Barta's bound for the XY model on a Möbius ladder with 6 rungs

For 12 spins 1/2, H = Σ (−SᵢˣSⱼˣ − SᵢʸSⱼʸ) over 18 bonds: the path 1–2–…–12, 1–7, 1–12, 2–8, 3–9, 4–10, 5–11, 6–12. Bound the lowest energy E with total Sᶻ = 0, and the step from E to the lowest energy with Sᶻ = 1.

Bounds are rounded outwards (lower ones down, upper ones up) unless marked “about”. Errors and the step's range come from the printed bounds.

Every exchange element is −1/2, though the graph has odd loops, so E ≥ min Hψ/ψ for any ψ > 0 on the 924 configurations with 6 spins down. If a counts antiparallel bonds, ψ = 1 has Hψ/ψ = −0.5a. As a is at most 16 and averages 18×2×6×6/(12×11) = 108/11, −8 ≤ E ≤ −4.909.

Take ψ = tᵃ with t = 1.1. Exchanging an antiparallel bond's spins adds −½t^(the change in a) to the diagonal energy. The worst configuration at each a:
a | configurations | down spins of the worst | Hψ/ψ
16 | 12 | {1,3,5,6,8,10} | −½(2 + 4t⁻² + 10t⁻⁴) ≥ −6.068
14 | 24 | {1,3,4,6,8,10} | −½(2t² + 6t⁻² + 6t⁻⁴) ≥ −5.739
12 | 210 | {1,2,5,6,9,10} | −½(12) ≥ −6.000
10 | 360 | {1,2,4,5,7,10} | −½(t⁴ + 2t² + 7) ≥ −5.443
8 | 264 | {1…6} | −½(4t⁴ + 4) ≥ −4.929
6 | 48 | {1,2,3,4,7,8} | −½(2t⁴ + 4t²) ≥ −3.885
4 | 6 | {1,2,3,7,8,9} | −½(4t⁴) ≥ −2.929
So E ≥ −6.068.

For comparison, a star of d bonds with Sᶻ = m has its lowest level at −Δ/4 − ½√((d+1)²/4 + (Δ² − 1)m²) if |m| ≤ (d − 1)/2, where Δ = 0 is the zz coupling. Its polarized states, at Δd/4, lie higher. H is half the sum of the stars of 3 bonds around every site, with the minima −4/4, so E ≥ ½(−12×1) = −6.

The eigenvector certifies −5.31844 ≤ E ≤ −5.31843. Barta's and Rayleigh's bounds, each optimized, with parameters counted after symmetry and errors relative to that upper end:
  tᵃ (1 parameter): −6.001 (13%) and −5.254 (1.2%)
  a factor per bond (2 parameters): −6.001 (13%) and −5.254 (1.2%)
  + pairs at distance 2 (4 parameters): −5.547 (4.3%) and −5.306 (0.23%)
  + all pairs (5 parameters): −5.461 (2.7%) and −5.3115 (0.13%)
Rayleigh's best t is about 1.175, and at its unrounded value Barta's bound is about −6.001.

With 5 spins down, such functions give [−5.246, −5.1411]. So by them alone the step lies between −5.246 + 5.3115 = 0.0655 and −5.1411 + 5.461 = 0.3199. That sector's eigenvector certifies [−5.14373, −5.14372], and the two eigenvectors narrow the difference to [0.1747, 0.17472].